Ten spin-½ bosons on Haldane's sphere at 2l = 5 with V₀ repulsion, total spin 0

N = 10 spin-½ bosons share the 6 orbitals of one Landau level on a sphere, a finite shell with l = 5/2. That is the value 2l = (1/2) N of the bosonic integer Hall ν = 2 state. With n_m the number of pairs of angular momentum 2l − m (spin triplets for even m, singlets otherwise), and Haldane's pseudopotentials V_m as coefficients,
H = n₀.
Bound the lowest energy E with total spin S = 0.

Bounds are rounded outwards (lower ones down, upper ones up), and the certificate's constant down. Gaps come from the printed numbers.

The 6 numbers n_m ≥ 0 sum to 45, of which S(S + 1)/2 + 3N(N − 2)/8 = 30 are triplets. Spread evenly over the pair states they give 15.71, the mean energy of all 5,292 states with S = S_z = 0. The best S = 0 vector in 3,656 occupation states (0.2 s) gives E ≤ 8.35. Gaps to the upper bound are given as shares of the 7.36 gained below that mean.

Minimizing ⟨H⟩ over mean n_m, under conditions that every state obeys, bounds E from below. The rank-k density multipole has the square G_k = 10 + 2 Σ R_k(m) n_m ≥ 0, where the 6j symbol in R_k(m) = 6(−1)^m{5/2 5/2 5−m; 5/2 5/2 k} makes it a polynomial in x = (5 − m)(6 − m)/17.5 − 1: R₁ = x, R₂ = (105 x² + 6 x − 35)/64. The spin density gives G′_k = 30 + 2 (Σ_triplet − 3 Σ_singlet) R_k n_m ≥ 0.
With G₁ alone, the minimum 2.22 has n₀ = 20/9, n₁ = 15 and n₂ = 250/9, where R₁ ≈ 0.714, 0.143, −0.314 and G₁ = 0.
With G₁ and G₂ alone, the minimum 7.11 has n₀ ≈ 7.116, n₁ = 15, n₂ = 380/27 and n₄ = 185/21, where R₂ ≈ 0.357, −0.500, −0.414, 0.657 and G₁ = G₂ = 0.
Each row gives the bound, and the multipole that its minimum violates most (relative to its constant term), both from unrounded n_m.
conditions | E ≥ | gap | worst multipole | time
G_k, k ≤ 1 | 2.22 | 83% | G₂ = −26 | <1 ms
G_k, k ≤ 2 | 7.11 | 17% | all ≥ 0 | <1 ms
all G_k, G′_k | 7.11 | 17% | all ≥ 0 | 1 ms

A rounded certificate for the full linear program subtracts
0.347 G₁ + 0.185 G₂ + 0.286 (triplets − 30)
from H, leaving the constant 3.2600 and pair energies ≥ 0.0854. So E ≥ 45·0.0854 + 3.2600 ≥ 7.10. The best trial state's excess of 1.25 over that sits, by unrounded values, in n₃ (50%), G₂ (36%) and n₅ (13%), with the other 1% in smaller terms. The unrounded certificate, which isn't printed, proves the stronger 7.11.

In all, 7.11 ≤ E ≤ 8.35, with the lower bound from the unrounded certificate.

The mean n_m at each optimum, and the structure factor from all the unrounded n_m (uncertified):
m | x | spread evenly | linear program | best trial
0 | 0.71 | 15.71 | 7.12 | 8.35
1 | 0.14 | 9.00 | 15.00 | 12.48
2 | −0.31 | 10.00 | 14.07 | 14.56
3 | −0.66 | 5.00 | 0 | 1.87
4 | −0.89 | 4.29 | 8.81 | 7.10
5 | −1.00 | 1.00 | 0 | 0.65
G_k/10 for k = 1, …, 5, linear program: 0, 0, 0.32, 1.56, 2.53.
Best trial: 0.00, 0.24, 0.74, 1.68, 2.04.

The same conditions, spin by spin:
S | E ≥ | E ≤
0 | 7.11 | 8.35
1 | 7.40 | 9.07
2 | 7.97 | 9.65
3 | 8.83 | 10.16
4 | 9.97 | 11.28
5 | 11.40 | 13.01
The ground state must have S = 0, 1 or 2. A Zeeman term −B S_z forces S = 5 when B > 3.04, and can't when 0 ≤ B < 0.62.